Free energy of a spin-1 Heisenberg cluster on a ring of 7

Quantum spins a, b, c, d, e, f, g of size 1 have H = ΣJ S·S′ = a·b + b·c + c·d + d·e + e·f + f·g + 2 a·g. With ħ and Boltzmann's constant 1, bound F = −T ln Z at T = 1.

Bounds are rounded outwards (lower ones down, upper ones up), and the gaps between them come from the printed numbers.

There are 3⁷ = 2187 states. With X = S(S + 1) = 2, the means mₙ of Hⁿ over them are m₁ = 0, m₂ = ΣJ²XX′/3 = (6×2² + 4×2²)/3 = 40/3 and, with no triangles, m₃ = −ΣJ³XX′/6 = −(6×2² + 8×2²)/6 = −28/3. Exact integer traces give the next ones as 4064/9, −8620/9, 68056/3, −7151620/81.

Adding angular momenta, b·(a + c) ≥ −3, 2 a·g ≥ −4, d·(c + e) ≥ −3 and f·(e + g) ≥ −3, so H ≥ −13. Parallel spins give the ceiling 8.

Z/2187 is the mean over the spectrum of φ(x) = exp(−x), whose derivatives alternate in sign. A Gauss, Radau or Lobatto rule replaces the spectrum by a few weighted nodes with the same first K moments. It fixes none, one or both of those two ends as nodes, and the others are the roots of an orthogonal polynomial. By Hermite's remainder it overestimates Z if it has a node at −13, and otherwise underestimates it.
K = 2: Radau gives (40/547) φ(−13) + (507/547) φ(40/39) ≈ 32352 + 0.3, so F ≥ −18.075.
   Radau gives (24/29) φ(−5/3) + (5/29) φ(8) ≈ 4.382 + 6×10⁻⁵, so F ≤ −9.167.
K = 3: Lobatto gives 0.0318593 φ(−13) + 0.8492 φ(−43/68) + 0.1189 φ(8) ≈ 14095.0 + 1.6 + 4×10⁻⁵, so F ≥ −17.244.
   Gauss, from the roots of 30x² + 21x − 400, gives 0.45229 φ(−4.0182) + 0.5477 φ(3.318) ≈ 25.15 + 0.02, so F ≤ −10.915.
K = 4: Radau, from the roots of 13191x² − 14217x − 151828, gives 0.010632 φ(−13) + 0.5522 φ(−2.896) + 0.4372 φ(3.974) ≈ 4704 + 10 + 0.008, so F ≥ −16.149.
   Radau, from the roots of 1266x² + 4494x − 10867, gives 0.293449 φ(−5.20036) + 0.6499 φ(1.651) + 0.05667 φ(8) ≈ 53.21 + 0.12 + 2×10⁻⁵, so F ≤ −11.666.
K = 5: Lobatto, from the roots of 86799x² + 151455x − 844124, gives 0.0052065 φ(−13) + 0.38987 φ(−4.111) + 0.56246 φ(2.366) + 0.042459 φ(8) ≈ 2303 + 24 + 0.05 + 1×10⁻⁵, so F ≥ −15.443.
   Gauss, from the roots of x³ + 1.9355x² − 32.512x − 16.473, gives 0.1542 φ(−6.529) + 0.5904 φ(−0.4958) + 0.2554 φ(5.089) ≈ 105.58 + 0.97 + 0.002, so F ≤ −12.358.
K = 6: Radau, from the roots of x³ − 0.42671x² − 29.966x + 10.716, gives 0.0023047 φ(−13) + 0.23195 φ(−5.442) + 0.56812 φ(0.3573) + 0.19763 φ(5.511) ≈ 1020 + 54 + 0.4 + 0.0008, so F ≥ −14.670.
   Radau, from the roots of x³ + 5.62974x² − 19.3981x − 48.1835, gives 0.093199 φ(−7.3742) + 0.49409 φ(−1.8287) + 0.38648 φ(3.5731) + 0.026230 φ(8) ≈ 148.6 + 3.1 + 0.01 + 9×10⁻⁶, so F ≤ −12.712.

Twenty traces took 3 s. Gaps are relative to −T ln 2187 − F, which is 5.53 at the last row's midpoint, and some odd K are skipped.
K | F ≥ | F ≤ | gap
6 | −14.670 | −12.712 | 35%
7 | −14.121 | −12.958 | 21%
8 | −13.696 | −13.093 | 11%
9 | −13.434 | −13.161 | 4.9%
10 | −13.310 | −13.196 | 2.1%
12 | −13.231 | −13.216 | 0.27%
14 | −13.2205 | −13.2191 | 0.025%
16 | −13.219500 | −13.219401 | 0.0018%
18 | −13.2194289 | −13.2194228 | 0.00011%
19 | −13.2194252 | −13.2194238 | 2.5×10⁻⁵%
For the lower bound at K = 6, the bond-by-bond floor −16 gives −16.241, and the floor −11.03 from a certified diagonalization gives −13.860.

The susceptibility has χT = tr M²e^(−H/T)/Z, with M = ΣSᶻ. The same rules bound that trace, on the spectrum weighted by M², and it is divided by the opposite bound on Z. The mean of M² over all states is ΣX/3 = 14/3, that of M²H is (2/9)ΣJXX′ = 64/9, and higher powers of H give 616/9, 5944/27, 186712/81, 2194408/243. With K = 12:
T | F ≥ | F ≤ | χT ≥ | χT ≤
4 | −32.467 | −32.466 | 3.126 | 3.127
2 | −18.658 | −18.657 | 2.107 | 2.108
1 | −13.24 | −13.21 | 1.09 | 1.14
1/2 | −12.05 | −11.44 | 0.14 | 3.04
1/4 | −12.48 | −10.74 | 9×10⁻⁵ | no useful bound